Order of two Bloch levels at Γ in a face-centred cubic lattice with space group F4₁32

A particle in the infinite continuum has H = −∇² + V, with

V = C₁ + 2 C₂ − C₃
C₁ = cos(2x + 2y) + cos(2x − 2y) + cyclic
C₂ = cos 3x cos y cos z − sin 3x sin y sin z + cyclic
C₃ = cos 4x cos 2y − cos 4x cos 2z + cyclic

Lengths are in units of a/2π and energies of (2πħ/a)²/2m, for a cube of side a. Reciprocal vectors G = (h, j, l) have integer entries that are all even or all odd, and |G|² = h² + j² + l².

At Bloch vector k = (0, 0, 0), sector A is even under (x, y, z) → (−z, x, −y), and odd under (−x + π/2, −z + π/2, −y + π/2). Sector B is even under (−x + π/2, −z + π/2, −y + π/2) and (−z, x, −y). Bound their lowest levels, E_A and E_B, and Δ = E_B − E_A. “+ cyclic” adds the two images, under x → y → z → x, of all the terms before it in its sum.

Bounds are rounded outwards (lower ones down, upper ones up), and each term in a sum's upper bound is rounded up. Percentages and bounds on Δ come from the printed numbers.

Term by term V ≥ −(1×6 + 2×6 + 1×6) = −24, and subdividing the cell proves V ≥ v = −6.58.

Sector A has symmetrized waves of kinetic energy 3, 4, 11, …, of which nine are needed.

function | kinetic energy t | mean square
f₁ = cos x cos y cos z − sin x sin y sin z | 3 | 1/4
f₂ = cos 2x + cos 2y + cos 2z | 4 | 3/2
f₃ = cos 3x cos y cos z + sin 3x sin y sin z + cyclic | 11 | 3/4
f₄ = cos 2x cos 2y cos 2z | 12 | 1/8
f₅ = cos 3x cos 3y cos z − sin 3x sin 3y sin z + cyclic | 19 | 3/4
f₆ = cos 4x cos 2y + cos 4x cos 2z + cyclic | 20 | 3/2
f₇ = sin 4x sin 2y sin 2z + cyclic | 24 | 3/8
f₈ = cos 5x cos 3y cos z + sin 5x sin y sin 3z + cyclic | 35 | 3/4
f₉ = sin 5x sin 3y sin z + cos 5x cos y cos 3z + cyclic | 35 | 3/4

C₁f₁ = (3/2) f₁ + f₃ + (1/2) f₅
C₂f₁ = (1/4) f₂ + (3/4) f₄ + (1/4) f₆ − (1/4) f₇
C₃f₁ = (1/4) f₈ − (1/4) f₉
Vf₁ = 1.5 f₁ + 0.5 f₂ + f₃ + 1.5 f₄ + 0.5 f₅ + 0.5 f₆ − 0.5 f₇ − 0.25 f₈ + 0.25 f₉

So f₁ has energy θ = 3 + 1.5 = 4.5, and squared couplings (after normalization) w₂ = 0.5²×6 = 1.5, w₃ = 1²×3 = 3, w₄ = 1.5²/2 = 1.125, w₅ = 0.5²×3 = 0.75, w₆ = 0.5²×6 = 1.5, w₇ = 0.5²×(3/2) = 0.375, w₈ = 0.25²×3 = 0.1875 and w₉ = 0.25²×3 = 0.1875. W = V − v is nonnegative with mean 8.08 in f₁, so Cauchy–Schwarz gives W ≥ |Wf₁⟩⟨Wf₁|/⟨f₁, Wf₁⟩ (Aronszajn). This rank-one term lifts the lowest level of −∇² + v from −3.58 to at least E, for any E between that and the next level, −2.58, at which Σ w/(t + v − E) ≤ 8.08²/(E + 3.58) − 8.08. At E = −2.61 the left side is 1.5/0.03 + 3/7.03 + 1.125/8.03 + 0.75/15.03 + 1.5/16.03 + 0.375/20.03 + 0.375/31.03 ≤ 50.000 + 0.427 + 0.141 + 0.050 + 0.094 + 0.019 + 0.013 = 50.744 and the right is at least 59.225, so E_A ≥ −2.61. V averages 2 in f₂, so f₁ + u f₂ has energy (4.5 + 6 u + 36 u²)/(1 + 6 u²), and u = −0.23 gives E_A ≤ 3.82.

Sector B starts at t = 0, 3, 8, …, of which four are needed.

function | t | mean square
g₁ = 1 | 0 | 1
g₂ = cos(2x + 2y) + cos(2x − 2y) + cyclic | 8 | 3
g₃ = cos 3x cos y cos z − sin 3x sin y sin z + cyclic | 11 | 3/4
g₄ = cos 4x cos 2y − cos 4x cos 2z + cyclic | 20 | 3/2

C₁g₁ = g₂
C₂g₁ = g₃
C₃g₁ = g₄
Vg₁ = g₂ + 2 g₃ − g₄

Here θ = 0, and w₂ = 1²×3 = 3, w₃ = 2²×(3/4) = 3 and w₄ = 1²×(3/2) = 1.5. Now W has mean 6.58, and E = −3.59 lies between −6.58 and −3.58. The sum is 3/5.01 + 3/8.01 + 1.5/17.01 ≤ 0.599 + 0.375 + 0.089 = 1.063, against 6.58²/2.99 − 6.58 ≥ 7.9, so E_B ≥ −3.59. V averages 2 in g₂, so g₁ + u g₂ has energy (6 u + 30 u²)/(1 + 3 u²), and u = −0.097 gives E_B ≤ −0.29.

So far −7.41 ≤ Δ ≤ 2.32, which leaves the order open. Now let P project on a sector's n functions of least kinetic energy, listed above or not. Ritz's upper bound ignores the rest. Schur's lower bound keeps the couplings to them, but lowers V to −6.58 among them. Aronszajn's lowers W = V + 6.58 ≥ 0 to WP(PWP)⁻¹PW, and also bounds the second level, which Temple's inequality needs.

sector | n | Ritz (upper) | Schur | Aronszajn | Temple | (upper − best lower)/splitting | time
A | 1 | 4.50 | −2.81 | −2.61 | no bound | 166% | 4 ms
A | 3 | 3.73 | 3.54 | 3.61 | 0.82 | 2.8% | 4 ms
A | 7 | 3.690 | 3.658 | 3.659 | 3.307 | 0.72% | 5 ms
A | 16 | 3.66530 | 3.66507 | 3.66507 | 3.65954 | 0.0054% | 5 ms
A | 37 | 3.6651093 | 3.6651016 | 3.6651016 | 3.6647739 | 0.00018% | 9 ms
B | 1 | 0.00 | −3.59 | −3.59 | no bound | 84% | 3 ms
B | 3 | −0.30 | −0.96 | −0.87 | −1.68 | 13% | 3 ms
B | 7 | −0.51 | −0.67 | −0.66 | −1.06 | 3.5% | 3 ms
B | 16 | −0.62473 | −0.62554 | −0.62552 | −0.63363 | 0.018% | 4 ms
B | 36 | −0.6254442 | −0.6254515 | −0.6254514 | −0.6255757 | 0.00017% | 5 ms

Hence −4.2905607 ≤ Δ ≤ −4.2905458, and B is lower. Among all the levels at this k (uncertified), E_A is band 11 and E_B is band 1.

First-order perturbation theory gives Δ = −4.5. Second order gives 4.5 − 1.5/1 − 3/8 − 1.125/9 − 0.75/16 − 1.5/17 − 0.375/21 − 0.375/32 ≈ 2.335 for A, which is provably too low, by about 31% of |Δ|. For B it gives 0 − 3/8 − 3/11 − 1.5/20 ≈ −0.723, which is provably too low, by about 2.3% of |Δ|.

Against E_B ≈ −0.6255, at n = 7 the Ritz value, −0.5121, is 0.1134 too high and the Schur bound, −0.6635, is 0.0380 too low. The omitted part of the state has mean kinetic energy 21 and mean potential −1.8 (uncertified), where the bound assumes −6.58. Giving every omitted function the least of their kinetic energies, 20, makes the Schur bound −0.6744, which multiplies its error by 1.3. Using the floor −24 instead makes the Schur bound −4.5442, which multiplies its error by 103.